Lowest level of a quantum-well structure with 450 meV barriers

In this cross-section the outer rectangles reach to infinity. The inner columns are 6, 4 and 6 nm wide, and the inner rows, from the top, 8, 3 and 3 nm high.

  1    2    3    4    5
  6   [7]  [8]   9   10
 11  [12] [13] [14]  15
 16   17  [18] [19]  20
 21   22   23  [24]  25

Brackets mark the well material, with V = 0 and effective mass m = 0.025. Elsewhere V = 450 meV and m = 0.067. Bound the lowest level E of −∇·c∇ + V in the plane, where c = (38.1/m) meV·nm², and its binding energy below the continuum of the quantum wells. Where is the coarse lower bound's slack?

Bounds, including those on the binding energy, are rounded outwards (lower ones down, upper ones up). Gaps and binding energies come from the printed bounds.

In meV and nm, c = 1524 in the well and 568.7 outside. Motion along any one column or row costs at least that line's one-dimensional lowest level ε.

line | well widths | ε ≥
column 1, 6, 11, 16, 21 | no well | 450
column 2, 7, 12, 17, 22 | 11 nm | 53.4
column 3, 8, 13, 18, 23 | 14 nm | 38.2
column 4, 9, 14, 19, 24 | unbounded | 0
column 5, 10, 15, 20, 25 | no well | 450
row 1, 2, 3, 4, 5 | no well | 450
row 6, 7, 8, 9, 10 | 10 nm | 60.6
row 11, 12, 13, 14, 15 | 16 nm | 31.4
row 16, 17, 18, 19, 20 | 10 nm | 60.6
row 21, 22, 23, 24, 25 | 6 nm | 112.2

The outermost lines put the continuum's edge between 112.271 and 112.272. With ε as the potential along the other axis, and the smaller c throughout, the adiabatic bound is E ≥ 40.8 by columns and 67.2 by rows. Hard walls around a 10×11 nm rectangle give E ≤ 1524×221π²/12100 ≤ 274.8, too high to show binding.

Hersch's method gives each shared border its own number p, and adds p∫ψ² over that border to the energy on one side and −p∫ψ² on the other, which changes nothing in total. Each rectangle then separates into intervals with these Robin coefficients at their ends (c∂ψ/∂n + pψ = 0), and E is at least the lowest rectangle's level. The table gives each interval's two coefficients and its ground state, with rounded constants and coordinates measured within the rectangle, and adds up the exact levels, each rounded down.

rectangle | x ends: ground state | y ends: ground state | level ≥
1 | (open, −320): exp(0.563x) | (−310, open): exp(−0.545y) | 450 − 180.1 − 169.0 = 100.9
2 | (320, 20): sin(0.224x + 0.38) | (−470, open): exp(−0.827y) | 450 + 28.6 − 388.5 = 90.1
3 | (−20, 440): sin(0.275(4−x) + 0.34) | (−470, open): exp(−0.827y) | 450 + 43.1 − 388.5 = 104.6
4 | (−440, 440): exp(−0.774x) | (−70, open): exp(−0.123y) | 450 − 340.5 − 8.7 = 100.8
5 | (−440, open): exp(−0.774x) | (−70, open): exp(−0.123y) | 450 − 340.5 − 8.7 = 100.8
6 | (open, −460): exp(0.809x) | (50, 310): sin(0.203(8−y) + 0.36) | 450 − 372.2 + 23.4 = 101.2
7 | (460, 10): sin(0.179x + 0.53) | (70, 470): sin(0.168(8−y) + 0.50) | 48.7 + 42.7 = 91.4
8 | (−10, 360): cos(0.206x + 0.032) | (−20, 470): sin(0.133(8−y) + 0.41) | 64.4 + 27.0 = 91.4
9 | (−360, 80): cosh(0.633(6−x) + 0.23) | (−270, 70): cosh(0.475(8−y) + 0.27) | 450 − 228.2 − 128.4 = 93.4
10 | (−80, open): exp(−0.141x) | (−440, 70): cosh(0.774(8−y) + 0.16) | 450 − 11.3 − 340.5 = 98.2
11 | (open, −480): exp(0.844x) | (420, −50): sin(0.300y + 0.39) | 450 − 405.2 + 51.1 = 95.9
12 | (480, −100): sin(0.117x + 0.36) | (370, −70): cos(0.213y − 0.85) | 21.0 + 69.0 = 90.0
13 | (100, 110): cos(0.181x − 0.35) | (110, 20): cos(0.164y − 0.41) | 50.1 + 41.2 = 91.3
14 | (−110, 490): sin(0.110(6−x) + 0.33) | (−10, 270): cos(0.218y + 0.030) | 18.4 + 72.2 = 90.6
15 | (−490, open): exp(−0.862x) | (−10, 440): sin(0.362(3−y) + 0.44) | 450 − 422.3 + 74.3 = 102.0
16 | (open, −160): exp(0.281x) | (390, −420): cosh(0.739y + 1.6) | 450 − 45.1 − 310.8 = 94.1
17 | (160, −260): cosh(0.458x + 0.72) | (380, −370): sinh(0.650y + 2.1) | 450 − 119.4 − 240.5 = 90.1
18 | (260, 10): cos(0.191x − 0.73) | (290, −110): cos(0.151y − 0.90) | 55.5 + 34.8 = 90.3
19 | (−10, 460): sin(0.170(6−x) + 0.51) | (140, 10): cos(0.174y − 0.49) | 43.9 + 46.2 = 90.1
20 | (−460, open): exp(−0.809x) | (30, 10): cos(0.151y − 0.34) | 450 − 372.2 + 12.9 = 90.7
21 | (open, −220): exp(0.387x) | (open, −390): exp(0.686y) | 450 − 85.2 − 267.5 = 97.3
22 | (220, −230): cosh(0.405x + 1.9) | (open, −380): exp(0.668y) | 450 − 93.1 − 254.0 = 102.9
23 | (230, −340): cosh(0.600x + 0.82) | (open, −290): exp(0.510y) | 450 − 204.6 − 147.9 = 97.5
24 | (340, 450): cos(0.260x − 0.71) | (open, −140): exp(0.0919y) | 102.8 − 12.9 = 89.9
25 | (−450, open): exp(−0.791x) | (open, −30): exp(0.0528y) | 450 − 356.2 − 1.6 = 92.2

Hence E ≥ 89.9, set by rectangle 24. Subdividing tightens this. Each row below uses the optimal p on its grid for the lower bound, and Rayleigh–Ritz with piecewise biquadratic functions for the upper one. Those end in exponential tails.

parts per inner side | per open side | numbers p | lower | upper | gap/binding | time
1 | 1 | 40 | 91.2 | 102.7 | 74% | 9 ms
2 | 2 | 180 | 95.17 | 97.51 | 15% | 30 ms
4 | 4 | 760 | 96.33 | 96.92 | 3.8% | 90 ms
8 | 8 | 3120 | 96.69 | 96.85 | 1.0% | 0.5 s
16 | 17 | 13284 | 96.794 | 96.834 | 0.26% | 2.9 s

It binds by 15.437 to 15.478 meV (the table divides by the first), where the adiabatic bound allows 45.1 and the certificate 22.4.

With undivided rectangles, the best p makes all 25 levels equal, and their Lagrange multipliers act as probabilities. On the best trial state the 25 inequalities have a total slack of 96.834 − 91.2 ≈ 5.6. The shares, uncertified, are:

rectangle | multiplier | trial probability | slack
7 | 22.6% | 25.6% | 1.0%
8 | 16.6% | 18.1% | 4.8%
24 | 13.4% | 10.2% | 4.8%
13 | 9.9% | 9.8% | 5.8%
12 | 7.9% | 8.7% | 2.3%
19 | 8.2% | 7.3% | 2.6%
14 | 7.4% | 6.5% | 4.9%
18 | 6.6% | 5.6% | 7.0%
9 | 1.8% | 2.3% | 30.0%
17 | 1.2% | 1.4% | 13.1%
23 | 1.3% | 1.3% | 20.1%
6 | 0.8% | 0.9% | 0.1%
2 | 0.5% | 0.6% | 0.1%
25 | 0.8% | 0.6% | <0.1%
16 | <0.1% | <0.1% | 0.5%
4 | <0.1% | <0.1% | 0.9%
10 | <0.1% | <0.1% | 0.7%
the other eight together | 1.0% | 1.1% | 1.3%